The 5pπ level of He⁺ beside an antiproton at R = 6 bohr

An electron in ℝ³ has H = −½Δ − 2/r_A + 1/r_B in atomic units, with A and B fixed 6 apart. In ξ = (r_A+r_B)/6 and η = (r_B−r_A)/6, 5pπ has axial angular momentum m = 1, 3 nodes in ξ and no node in η. We enclose the 5pπ eigenvalue E.

Bounds are rounded outwards (lower ones down, upper ones up). Gaps and percentages come from the printed numbers, unless stated otherwise.

At R = 0 the level is the 5p state of charge 1, at −1/50. At large R, 5pπ becomes A's n = 5 parabolic state with n₁ = 3, n₂ = 0, at −2/25.

With E = −(1/18)p², 2r_Ar_B(H−E) splits into
X = −∂(ξ²−1)∂ + 1/(ξ²−1) + p²(ξ²−1) − 6ξ on ξ > 1 and Y = −∂(1−η²)∂ + 1/(1−η²) + p²(1−η²) − 18η on |η| < 1.
Let α be X's fourth eigenvalue, and β Y's lowest. Both grow with p, and they cancel at the p of 5pπ. So any p and λ with α ≥ λ ≥ −β prove E ≥ −(1/18)p², and the reverse inequalities prove the reverse.

For a lower bound take p = 0.85 and λ = 8, and put ν = 6/2p = 60/17 and x = 1.7(ξ−1). Expand in Laguerre functions, f = √x e^(−x/2) Σ cₖLₖ⁽¹⁾(x), whose squared norms go as the binomials C(k+1,1). X is the diagonal 3.4(k+1) − ν(ν−1) − 6, plus D†D with D = x d/dx + x/2 − 43/17, minus 0.85/(x+3.4). D†D is a sum of squares that link neighbouring k. The last term is −1/4 plus more squares, since f²x/(x+3.4) is the minimum of (f−d)² + xd²/3.4 over a second series d with coefficients dₖ. Dropping the squares that reach k ≥ 6 can only lower X − 8. It leaves a diagonal tail ≥ 0.622 and this form, exact in the proof and rounded here:
−19.78c₀² − 32.75c₁² − 38.93c₂² − 38.31c₃² − 30.89c₄² − 16.66c₅² + (2.029c₀ + 2c₁)² + 2(1.029c₁ + 3c₂)² + 3(0.02941c₂ + 4c₃)² + 4(−0.9706c₃ + 5c₄)² + 5(−1.971c₄ + 6c₅)² + 0.25(c₀ − d₀)² + 0.5(c₁ − d₁)² + 0.75(c₂ − d₂)² + (c₃ − d₃)² + 1.25(c₄ − d₄)² + 1.5(c₅ − d₅)² + 0.1471(d₀ − d₁)² + 0.4412(d₁ − d₂)² + 0.8824(d₂ − d₃)² + 1.471(d₃ − d₄)² + 2.206(d₄ − d₅)².
Gaussian elimination, here and below on the exact form, gives the pivots 0.397 (d₀), −15.6 (c₀), 1.03 (d₁), −25.3 (c₁), 1.89 (d₂), −19.0 (c₂), 2.95 (d₃), 14.1 (c₃), 4.17 (d₄), 62.2 (c₄), 2.52 (d₅), 106 (c₅). Each negative one counts an eigenvalue under λ, and with 3 negative pivots, α ≥ 8.

On series Σ (2l+1)uₗPₗ⁽¹⁾(η) of associated Legendre functions, Y + 8 has the form Σ C(l+1,2)[(2l+1)(l²+l−10)uₗ² + 18(l+2)(uₗ−uₗ₊₁)² + 0.7225(l+2)(l+3)(uₗ−uₗ₊₂)²/(2l+3)]. Dropping the squares that reach l ≥ 5 leaves a tail ≥ 20 and this symmetric 4×4 band matrix:
l | diagonal | to l+1 | to l+2 | pivot
1 | 31.73 | −54 | −1.734 | 31.7
2 | 216.2 | −216 | −6.193 | 124
3 | 841.7 | −540 | – | 456
4 | 1446 | – | – | 780
With no negative pivot, β ≥ −8 and E ≥ −(1/18)(0.85)² ≥ −0.0402.

For an upper bound keep every square, but set the coefficients with k ≥ 6 or l ≥ 5 to zero, which can only raise α and β. At p = 0.75, λ = 6.1 and ν = 4, X − 6.1 gives
−21.35c₀² − 36.7c₁² − 46.05c₂² − 49.4c₃² − 46.75c₄² − 38.1c₅² + (2.5c₀ + 2c₁)² + 2(1.5c₁ + 3c₂)² + 3(0.5c₂ + 4c₃)² + 4(−0.5c₃ + 5c₄)² + 5(−1.5c₄ + 6c₅)² + 6(−2.5c₅)² + 0.25(c₀ − d₀)² + 0.5(c₁ − d₁)² + 0.75(c₂ − d₂)² + (c₃ − d₃)² + 1.25(c₄ − d₄)² + 1.5(c₅ − d₅)² + 0.1667(d₀ − d₁)² + 0.5(d₁ − d₂)² + (d₂ − d₃)² + 1.667(d₃ − d₄)² + 2.5(d₄ − d₅)² + 3.5d₅²,
with pivots 0.417 (d₀), −15.0 (c₀), 1.10 (d₁), −26.3 (c₁), 2.03 (d₂), −23.8 (c₂), 3.18 (d₃), 1.73 (c₃), 4.35 (d₄), 3.05 (c₄), 3.78 (d₅), −916 (c₅), so α < 6.1. Y + 6.1 gives Σ C(l+1,2)[(2l+1)(l²+l−11.9)uₗ² + 18(l+2)(uₗ−uₗ₊₁)² + 0.5625(l+2)(l+3)(uₗ−uₗ₊₂)²/(2l+3)], which is about −153 at (u₁, u₂, u₃, u₄) = (23, 11, 4, 1). So β < −6.1 and E < −0.0312.

Keeping N Laguerre and L Legendre terms, and tuning p, gives these bounds on E. The spreads are the distances between the two bounds on α, and on β, at the true p.
N | L | α spread | β spread | lower | upper | gap/(−E) | time
0 | 0 | – | – | −0.128 | none | – | 4 ms
5 | 2 | 6 | 9 | −0.0586 | −0.0272 | 99% | 10 ms
6 | 4 | 3 | 0.5 | −0.0368 | −0.0314 | 17% | 10 ms
8 | 6 | 0.006 | 0.001 | −0.031659 | −0.031644 | 0.047% | 9 ms
10 | 8 | 0.0008 | 6×10⁻⁷ | −0.0316532 | −0.0316515 | 0.0054% | 10 ms
13 | 8 | 5×10⁻⁵ | 6×10⁻⁷ | −0.03165264 | −0.03165252 | 0.00038% | 10 ms
17 | 8 | 2×10⁻⁶ | 6×10⁻⁷ | −0.0316525935 | −0.0316525883 | 1.6×10⁻⁵% | 10 ms
22 | 10 | 5×10⁻⁸ | 7×10⁻¹¹ | −0.03165259064 | −0.03165259053 | 3.5×10⁻⁷% | 20 ms
The first row, with no squares, solves 16p + 3/p − 9/p² = 22.25. With long cuts but one whole group of squares omitted, the bound is −0.0635 without D†D (101% too low), −0.0567 without 18(1−η) (79% too low), −0.03226 without p²(1−η²) (1.9% too low) and −0.03188 without the differences of the dₖ (0.72% too low).

Uncertified, the eigenfunctions of X and Y for 5pπ have ⟨ξ⟩ = 4.053, ⟨ξ²⟩ = 27.70, ⟨η⟩ = 0.673 and ⟨η²⟩ = 0.500. So ⟨1/r_A⟩ = (1/3)(4.053 + 0.673)/(27.70 − 0.500) = 0.0579, ⟨1/r_B⟩ = (1/3)(4.053 − 0.673)/(27.70 − 0.500) = 0.0414. Their unrounded values give ⟨−½Δ⟩ = 0.0427 and, by the virial theorem, dE/dR = −0.0018.

Changing B's charge at R = 6, cuts that reach a gap of 0.01% before rounding give:
Z_B | p | N | L | E
0 | 1.2 | 7 | 6 | [−0.080002, −0.079999]
−0.25 | 1.1 | 7 | 6 | [−0.066712, −0.066708]
−0.5 | 0.99 | 7 | 6 | [−0.054190, −0.054186]
−0.75 | 0.87 | 8 | 6 | [−0.042482, −0.042477]
−1 | 0.75 | 10 | 7 | [−0.031654, −0.031651]
−1.25 | 0.63 | 13 | 7 | [−0.021813, −0.021811]
−1.5 | 0.49 | 18 | 7 | [−0.013113, −0.013111]